Delsarte–Yudin and Cohn–Woo three-point bounds for 59 particles on the sphere S⁷ with the Gaussian core exp(−4r²)

N = 59 classical particles lie on the unit sphere in ℝ⁸, and r is the chord between two. The energy E sums exp(−4r²) over all 1711 pairs, and E₀ is its minimum.

Bounds are rounded outwards (lower ones down, upper ones up). The percentages that pairs and triples leave or close come from the printed bounds.

With t = x·y = 1 − r²/2, a pair has f(t) = exp(8t − 8). The zonal polynomials of S⁷ are P₁ = t, P₂ = (8t² − 1)/7, P₃ = (10t³ − 3t)/7, P₄ = (40t⁴ − 20t² + 1)/21, P₅ = (56t⁵ − 40t³ + 5t)/21, … By the addition theorem, each structure factor S_k = 1 + (2/59) Σ_pairs P_k(t) is a sum of squares. For h = Σ c_k P_k,
E = 1740.5 c₀ − 29.5 h(1) + Σ_pairs (f − h) + 29.5 Σ_(k≥1) c_k S_k,
so E₀ ≥ 1740.5 c₀ − 29.5 h(1) if h ≤ f and c₁, c₂, … ≥ 0.

Where should h touch f? The uniform moments are ⟨t^j⟩ = 0, 1/8, 0, 3/80, 0, … If S₁ to S_m vanished, a particle's 58 partners would have Σ t^j = 59⟨t^j⟩ − 1 = −1, 51/8, −1, 97/80, −1, … up to j = m. Rule m, the Gauss or Radau quadrature for these sums, puts w partners at each root t of a polynomial. As f's derivatives are nonnegative, its Hermite interpolant there is an h ≤ f. Each has c_k ≥ 0, and proves E₀ ≥ 29.5 Σ w f. The last column is the rule's own 1 + Σ w P_(m+1)(t), which no real configuration can make negative. All entries are calculated from the unrounded t and w.
m | polynomial | t (w) | f(t) | lower bound | S_(m+1)
1 | 58t + 1 | −0.017 (58) | 0.0002922 | 0.50 | −7.3
2 | (t + 1)(456t − 43) | −1 (5.91), 0.094 (52.09) | 1.125×10⁻⁷, 0.0007133 | 1.09 | −7.0
3 | 400t² + 56t − 43 | −0.405 (24.44), 0.265 (33.56) | 1.311×10⁻⁵, 0.002801 | 2.782 | −0.74
4 | (t + 1)(430t² + 26t − 43) | −1 (0.61), −0.348 (26.57), 0.287 (30.82) | 1.125×10⁻⁷, 2.074×10⁻⁵, 0.003344 | 3.056 | 0.83
At m = 5, 150t³ + 280t² + 11t − 28 has a root outside (−1, 1). Rule 4 has S₆ = 2.9, S₇ = 0.067, S₈ = 0.91, S₉ = 0.55, S₁₀ = 1.9, and nothing negative up to k = 18, so by duality those degrees add nothing.

For an explicit h of degree 4, round the nodes to −1, −0.3, −0.3, 0.3, 0.3 (doubled where h is tangent). Calculated unrounded and shown to 6 decimals (or to one digit where that would give 0), f's divided differences are
order 0: 1×10⁻⁷, 0.00003, 0.00003, 0.003698, 0.003698
order 1: 0.000043, 0.000243, 0.006112, 0.029583
order 2: 0.000286, 0.009782, 0.039118
order 3: 0.007304, 0.048893
order 4: 0.031992
h = 1×10⁻⁷ + 0.000043(t + 1) + 0.000286(t + 1)(t + 0.3) + 0.007304(t + 1)(t + 0.3)² + 0.031992(t + 1)(t + 0.3)²(t − 0.3)
= −0.000077 + 0.001712t + 0.018691t² + 0.048893t³ + 0.031992t⁴
= 0.003459 + 0.01638 P₁ + 0.030351 P₂ + 0.034225 P₃ + 0.016796 P₄.
Here f − h = (t + 1)(t + 0.3)²(t − 0.3)² f⁽⁵⁾(ξ)/120 ≥ 0, h(1) = 0.101211 and E₀ ≥ 3.03.

Could real particles follow rule 4? Call its shells A, B, C. The polynomials ℓ_a = Σ ℓ_ak P_k that are 1 on shell a and 0 on the others are 0.0298 + 0.072 P₁ + 1.0422 P₂, 0.3921 − 1.7199 P₁ − 2.112 P₂, 0.5781 + 1.6479 P₁ + 1.0697 P₂. Sums of their products would be uniform averages, so a pair in shell c, at t, would carry 59 Σ ℓ_ak ℓ_bk P_k(t)/n_k − ℓ_a(1)δ_bc − ℓ_b(1)δ_ac triangles with the other sides a and b, where n_k = 1, 8, 35 counts harmonics. The table uses the unrounded t and ℓ, and takes each triangle on one of its sides.
ab on c | Gram determinant | count
AA on A | −4 | −0.443
AB on A | −1.817 | 1.332
AC on A | −0.508 | −1.276
BB on A | −0.484 | −5.227
BC on A | −0.004 | 30.468
CC on A | −0.33 | 1.623
BB on B | 0.553 | 8.325
BC on B | 0.745 | 17.367
CC on B | 0.656 | 12.745
CC on C | 0.8 | 18.793
The count is negative for AA on A, AC on A and BB on A. The count is positive, although a negative determinant forbids the triangle, for AB on A, BC on A and CC on A.

For three distinct particles x, y, z let u = x·y, v = x·z, p = y·z − uv and q = (1 − u²)(1 − v²). The zonal polynomials of the azimuths about x become Q₀ = 1, Q₁ = p, Q₂ = (7p² − q)/6, Q₃ = (3p³ − pq)/2, Q₄ = (33p⁴ − 18p²q + q²)/16, Q₅ = (143p⁵ − 110p³q + 15pq²)/48, … Averaged over triples, M_k[i, j] = 57⟨u^i v^j Q_k⟩ + ⟨u^(i+j) (1 − u²)^k⟩ is positive semidefinite, by the same addition theorem, and the Gram determinant requires q ≥ p². A semidefinite program adds this up to total degree D, and interval arithmetic verifies its bound.
D | moments | nearest shells t (w) with w > 0.06, uncertified | lower bound | seconds
8 | 40 | −1 (0.5), −0.82 (0.2), −0.34 (26.5), 0.29 (30.7) | 3.084 | 0.5
10 | 66 | −1 (0.4), −0.83 (0.5), −0.36 (21.1), −0.25 (5.7), 0.29 (30.2) | 3.115 | 2.9
12 | 101 | …, −0.93 (0.2), −0.56 (3.1), −0.31 (24.2), 0.09 (0.9), 0.3 (29.3) | 3.137 | 3.9
14 | 146 | …, −0.6 (1.8), −0.33 (23.3), −0.13 (2.4), 0.14 (1.8), 0.3 (28.1) | 3.155 | 7.4
16 | 203 | …, −0.98 (0.1), −0.59 (1.6), −0.32 (25.6), 0.1 (1.4), 0.3 (28.9) | 3.158 | 11
At D = 16 the partners aren't all resolved into sharp shells. Each t is a group's mean, and the rms spread about the means is 0.04.

The best of 1000 numerical descents has, numerically, 13 kinds of site, with t from −0.999 to 0.390. Its verified energy gives 3.158 ≤ E₀ ≤ 3.310. Pairs alone leave 7.7% of the upper bound. Triples close 11.0% of that at D = 8, 23.2% at D = 10, 31.9% at D = 12, 39.0% at D = 14 and 40.2% at D = 16, leaving 4.6%.

At D = 12 the gain over pairs (uncertified) falls to 35% without M₁, 59% without M₂ and 33% without M₃. It stays above 95% without any one of q ≥ p², M₀, M₄ and M₅. These tests don't cover the other constraints. At D = 16, S₁ to S₆ are 0.0021, 0.00073, 0.00023, 0.072, 0.90, 2.6 in the relaxed optimum and 0.00027, 0.0095, 0.016, 0.14, 0.97, 2.3 in the trial. On the trial, the certificate's slack comes from M₃ (38%), penalized triangles (32%), M₂ (11%), M₄ (8%), M₁ (7%) and smaller terms (4%).